From DQ towards DQG, one inequality at a time: HBC⁻, (5e, 5o)

The model geometry is linear, with these bond lengths in Å: B–C 1.40; B–H 1.21. H is the Coulomb Hamiltonian of 5 electrons in the 5 natural orbitals of a ²B₁ CASSCF/cc-pVTZ solution, with 4 inner orbitals (4 a₁) kept full. This finite model is defined by its integrals in double precision, and its lower bounds say nothing about the continuum.

Orbitals (C2v labels; main atomic weights):
1 (a₁): σ on C; C 2s 58%, C 2p 37%
2 (b₂): π(B–C); B 2p 50%, C 2p 49%
3 (b₁): π(B–C); C 2p 50%, B 2p 49%
4 (b₂): π*(B–C); C 2p 51%, B 2p 47%
5 (b₁): π*(B–C); C 2p 49%, B 2p 45%

The determinant Φ with occupations |22100⟩ and unpaired spins up lies at −62.9795 hartree. E is H's lowest doublet eigenvalue, in millihartree (mEh) from there, and −E will be called the correlation energy. Starting from the DQ lower bound, how much does each short violated inequality of type G buy?

Energy bounds are rounded outwards (lower ones down, upper ones up). The gaps and percentages that follow come from the printed numbers.

⟨H⟩ is linear in the one- and two-electron density matrices (the moments), so its minimum under conditions that every state obeys is a lower bound, here certified in interval arithmetic. The minimizing moments are called the optimum. With annihilators a, occupations n = a†a and their total N, ⟨B†B⟩ ≥ 0 for any linear combination B of monomials aa (D), a†a† (Q) or a†a (G). With S_z = S = 1/2, the sum rules are ⟨X(N↑ − 3)⟩ = ⟨X(N↓ − 2)⟩ = ⟨XS₊⟩ = 0 for X = 1 or a†a.

Full CI (20 ²B₁ functions) gives a state Ψ with the leading weights |22100⟩ 0.944, |20120⟩ 0.023, |21011⟩ 0.016, |02102⟩ 0.0065, |02201⟩ 0.0061, |02120⟩ 0.0026 and occupations 1.968, 1.935, 0.990, 0.070, 0.037. Another doublet lies only about 6.3 mEh higher, so an optimum may resemble a mixture of states more than Ψ. Ψ proves E ≤ −45.95 and is numerically exact, so a lower bound's gap to that is its own slack. DQ gives E ≥ −172.8, a gap of 276% of the correlation energy, and DQG gives E ≥ −51.43 (12%, in 0.05 s). Each step below finds a few monomials that expose a violation in the last optimum, imposes the condition on all their combinations (a small block of its matrix), and minimizes again. Progress is given as a share of the way from DQ to DQG. Moments are uncertified, and those of the DQ optimum include the occupations 1.491, 1.508, 1.473, 0.275, 0.252.

Step 1. The optimum violates G on orbitals 2, 3 [π(B–C)] and 4, 5 [π*(B–C)]. Take B₁ = a†₅↑a₃↑, B₂ = a†₄↓a₂↓ and B₃ = a†₂↑a₄↑.
rounded mean of | Ψ | DQ
B₁†B₁ = n₃↑(1−n₅↑) = n₃↑ − n₃↑n₅↑ | 0.970 | 0.837
B₂†B₂ = n₂↓(1−n₄↓) = n₂↓ − n₂↓n₄↓ | 0.963 | 0.634
B₃†B₃ = (1−n₂↑)n₄↑ = n₄↑ − n₂↑n₄↑ | 0.030 | 0.126
B₁†B₂ = a†₃↑a₅↑a†₄↓a₂↓ = −a†₃↑a†₄↓a₅↑a₂↓ | 0.012 | −0.009
B₁†B₃ = a†₃↑a₅↑a†₂↑a₄↑ = a†₂↑a†₃↑a₅↑a₄↑ | −0.076 | −0.303
B₂†B₃ = a†₂↓a₄↓a†₂↑a₄↑ = a†₂↑a†₂↓a₄↓a₄↑ | −0.151 | −0.269
For B = B₁ + B₂ + 2B₃, the last column gives ⟨B†B⟩ = 0.837 + 0.634 + 4×0.126 − 2×0.009 − 4×0.303 − 4×0.269 = −0.331, against 1.169 in Ψ. Then E ≥ −168.1, up by 4.7, and 3.9% of the way.

Step 2. The optimum violates G on orbitals 2, 3 [π(B–C)] and 4, 5 [π*(B–C)]. Take B₁ = a†₄↑a₃↓ and B₂ = a†₂↑a₅↓.
rounded mean of | Ψ | after step 1
B₁†B₁ = n₃↓(1−n₄↑) = n₃↓ − n₃↓n₄↑ | 0.006 | 0.578
B₂†B₂ = (1−n₂↑)n₅↓ = n₅↓ − n₂↑n₅↓ | 0.000 | 0.064
B₁†B₂ = a†₃↓a₄↑a†₂↑a₅↓ = −a†₂↑a†₃↓a₅↓a₄↑ | 0.000 | 0.287
In the last column the cross term's size exceeds the Cauchy–Schwarz limit √(0.578×0.064) = 0.192. For B = B₁ − 2B₂, ⟨B†B⟩ = 0.578 + 4×0.064 − 4×0.287 = −0.314, against 0.006 in Ψ. Then E ≥ −165.6, up by 2.5, and 5.9% of the way.

Step 3. The optimum violates G on orbitals 2, 3 [π(B–C)] and 4, 5 [π*(B–C)]. Take B₁ = a†₄↓a₂↓, B₂ = a†₅↓a₃↓ and B₃ = a†₃↑a₅↑.
rounded mean of | Ψ | after step 2
B₁†B₁ = n₂↓(1−n₄↓) = n₂↓ − n₂↓n₄↓ | 0.963 | 0.627
B₂†B₂ = n₃↓(1−n₅↓) = n₃↓ − n₃↓n₅↓ | 0.006 | 0.623
B₃†B₃ = (1−n₃↑)n₅↑ = n₅↑ − n₃↑n₅↑ | 0.016 | 0.108
B₁†B₂ = a†₂↓a₄↓a†₅↓a₃↓ = −a†₂↓a†₅↓a₄↓a₃↓ | 0.001 | 0.016
B₁†B₃ = a†₂↓a₄↓a†₃↑a₅↑ = a†₂↓a†₃↑a₅↑a₄↓ | −0.095 | −0.285
B₂†B₃ = a†₃↓a₅↓a†₃↑a₅↑ = a†₃↑a†₃↓a₅↓a₅↑ | 0.000 | −0.270
For B = B₁ + B₂ + 2B₃, the last column gives ⟨B†B⟩ = 0.627 + 0.623 + 4×0.108 + 2×0.016 − 4×0.285 − 4×0.270 = −0.506, against 0.655 in Ψ. Then E ≥ −159.9, up by 5.7, and 11% of the way.

Step 4. The optimum violates G on orbitals 2, 3 [π(B–C)] and 4, 5 [π*(B–C)]. Take B₁ = a†₅↓a₃↓, B₂ = a†₂↑a₄↑ and B₃ = a†₃↑a₅↑.
rounded mean of | Ψ | after step 3
B₁†B₁ = n₃↓(1−n₅↓) = n₃↓ − n₃↓n₅↓ | 0.006 | 0.659
B₂†B₂ = (1−n₂↑)n₄↑ = n₄↑ − n₂↑n₄↑ | 0.030 | 0.157
B₃†B₃ = (1−n₃↑)n₅↑ = n₅↑ − n₃↑n₅↑ | 0.016 | 0.146
B₁†B₂ = a†₃↓a₅↓a†₂↑a₄↑ = a†₂↑a†₃↓a₅↓a₄↑ | 0.000 | −0.232
B₁†B₃ = a†₃↓a₅↓a†₃↑a₅↑ = a†₃↑a†₃↓a₅↓a₅↑ | 0.000 | −0.241
B₂†B₃ = a†₄↑a₂↑a†₃↑a₅↑ = −a†₃↑a†₄↑a₅↑a₂↑ | 0.015 | −0.054
For B = B₁ + 2B₂ + 2B₃, the last column gives ⟨B†B⟩ = 0.659 + 4×0.157 + 4×0.146 − 4×0.232 − 4×0.241 − 8×0.054 = −0.453, against 0.310 in Ψ. Then E ≥ −158.4, up by 1.5, and 12% of the way.

Step 5. The optimum violates G on orbitals 2, 3 [π(B–C)] and 4, 5 [π*(B–C)]. Take B₁ = a†₄↑a₂↑, B₂ = a†₃↑a₅↑ and B₃ = a†₂↓a₄↓.
rounded mean of | Ψ | after step 4
B₁†B₁ = n₂↑(1−n₄↑) = n₂↑ − n₂↑n₄↑ | 0.966 | 0.809
B₂†B₂ = (1−n₃↑)n₅↑ = n₅↑ − n₃↑n₅↑ | 0.016 | 0.143
B₃†B₃ = (1−n₂↓)n₄↓ = n₄↓ − n₂↓n₄↓ | 0.034 | 0.093
B₁†B₂ = a†₂↑a₄↑a†₃↑a₅↑ = a†₂↑a†₃↑a₅↑a₄↑ | −0.076 | −0.273
B₁†B₃ = a†₂↑a₄↑a†₂↓a₄↓ = a†₂↑a†₂↓a₄↓a₄↑ | −0.151 | −0.214
B₂†B₃ = a†₅↑a₃↑a†₂↓a₄↓ = −a†₂↓a†₅↑a₄↓a₃↑ | 0.012 | −0.035
For B = B₁ + 2B₂ + 2B₃, the last column gives ⟨B†B⟩ = 0.809 + 4×0.143 + 4×0.093 − 4×0.273 − 4×0.214 − 8×0.035 = −0.475, against 0.354 in Ψ. Then E ≥ −156.1, up by 2.3, and 14% of the way.

Step 6. The optimum violates G on orbitals 4, 5 [π*(B–C)]. Take B₁ = a†₄↑a₄↓ and B₂ = a†₅↑a₅↓.
rounded mean of | Ψ | after step 5
B₁†B₁ = (1−n₄↑)n₄↓ = n₄↓ − n₄↑n₄↓ | 0.010 | 0.014
B₂†B₂ = (1−n₅↑)n₅↓ = n₅↓ − n₅↑n₅↓ | 0.000 | −0.003
B₁†B₂ = a†₄↓a₄↑a†₅↑a₅↓ = a†₄↓a†₅↑a₅↓a₄↑ | −0.002 | −0.043
The last column's −0.003 for B₂ is already impossible, and the cross term makes it worse. For B = B₁ + B₂, ⟨B†B⟩ = 0.014 − 0.003 − 2×0.043 = −0.075, against 0.006 in Ψ. Then E ≥ −154.6, up by 1.5, and 15% of the way.

Step 7. The optimum violates G on orbitals 2, 3 [π(B–C)] and 4, 5 [π*(B–C)]. Take B₁ = a†₅↑a₂↓ and B₂ = a†₃↑a₄↓.
rounded mean of | Ψ | after step 6
B₁†B₁ = n₂↓(1−n₅↑) = n₂↓ − n₂↓n₅↑ | 0.947 | 0.554
B₂†B₂ = (1−n₃↑)n₄↓ = n₄↓ − n₃↑n₄↓ | 0.010 | 0.066
B₁†B₂ = a†₂↓a₅↑a†₃↑a₄↓ = −a†₂↓a†₃↑a₅↑a₄↓ | 0.095 | 0.252
In the last column the cross term's size exceeds the Cauchy–Schwarz limit √(0.554×0.066) = 0.191. For B = B₁ − 2B₂, ⟨B†B⟩ = 0.554 + 4×0.066 − 4×0.252 = −0.190, against 0.607 in Ψ. Then E ≥ −152.4, up by 2.2, and 17% of the way.

Step 8. The optimum violates G on orbitals 2, 3 [π(B–C)] and 4, 5 [π*(B–C)]. Take B₁ = a†₅↑a₃↑, B₂ = a†₂↑a₄↑ and B₃ = a†₃↓a₅↓.
rounded mean of | Ψ | after step 7
B₁†B₁ = n₃↑(1−n₅↑) = n₃↑ − n₃↑n₅↑ | 0.970 | 0.825
B₂†B₂ = (1−n₂↑)n₄↑ = n₄↑ − n₂↑n₄↑ | 0.030 | 0.134
B₃†B₃ = (1−n₃↓)n₅↓ = n₅↓ − n₃↓n₅↓ | 0.007 | 0.094
B₁†B₂ = a†₃↑a₅↑a†₂↑a₄↑ = a†₂↑a†₃↑a₅↑a₄↑ | −0.076 | −0.242
B₁†B₃ = a†₃↑a₅↑a†₃↓a₅↓ = a†₃↑a†₃↓a₅↓a₅↑ | 0.000 | −0.210
B₂†B₃ = a†₄↑a₂↑a†₃↓a₅↓ = −a†₃↓a†₄↑a₅↓a₂↑ | 0.000 | −0.063
For B = B₁ + 2B₂ + 2B₃, the last column gives ⟨B†B⟩ = 0.825 + 4×0.134 + 4×0.094 − 4×0.242 − 4×0.210 − 8×0.063 = −0.575, against 0.814 in Ψ. Then E ≥ −150.1, up by 2.3, and 19% of the way.

Step 9. The optimum violates G on orbitals 4, 5 [π*(B–C)]. For B = a†₄↑a₅↓, B†B = (1−n₄↑)n₅↓ = n₅↓ − n₄↑n₅↓ has the mean 0.007 in Ψ, but −0.043 in that optimum. Then E ≥ −149.2, up by 0.9, and 19% of the way.

Step 10. The optimum violates G on orbitals 2, 3 [π(B–C)] and 4, 5 [π*(B–C)]. Take B₁ = a†₄↓a₂↓, B₂ = a†₂↑a₄↑ and B₃ = a†₃↑a₅↑.
rounded mean of | Ψ | after step 9
B₁†B₁ = n₂↓(1−n₄↓) = n₂↓ − n₂↓n₄↓ | 0.963 | 0.674
B₂†B₂ = (1−n₂↑)n₄↑ = n₄↑ − n₂↑n₄↑ | 0.030 | 0.138
B₃†B₃ = (1−n₃↑)n₅↑ = n₅↑ − n₃↑n₅↑ | 0.016 | 0.134
B₁†B₂ = a†₂↓a₄↓a†₂↑a₄↑ = a†₂↑a†₂↓a₄↓a₄↑ | −0.151 | −0.237
B₁†B₃ = a†₂↓a₄↓a†₃↑a₅↑ = a†₂↓a†₃↑a₅↑a₄↓ | −0.095 | −0.246
B₂†B₃ = a†₄↑a₂↑a†₃↑a₅↑ = −a†₃↑a†₄↑a₅↑a₂↑ | 0.015 | −0.041
For B = B₁ + 2B₂ + 2B₃, the last column gives ⟨B†B⟩ = 0.674 + 4×0.138 + 4×0.134 − 4×0.237 − 4×0.246 − 8×0.041 = −0.498, against 0.283 in Ψ. Then E ≥ −146.9, up by 2.3, and 21% of the way.

Some later steps, taken in the same way:
step | type | the block's lowest eigenvalue | E ≥ | of the way | gap over −E
15 | G | −0.031 | −144.8 | 23% | 215%
20 | G | −0.0092 | −143.9 | 24% | 213%
30 | G | −0.0067 | −140.9 | 26% | 207%
40 | G | −0.0029 | −138.6 | 28% | 202%

At step 10, withdrawing the block of step 1, 2, 3, 4, 5, 6, 7, 8, 9 or 10 would cost 0.1, 2.1, under 0.1, 1.6, 5.7, 6.2, 2.1, 5.3, 1.9 or 2.3 mEh. After step 40, the whole matrix still has an eigenvalue of −0.45 in G.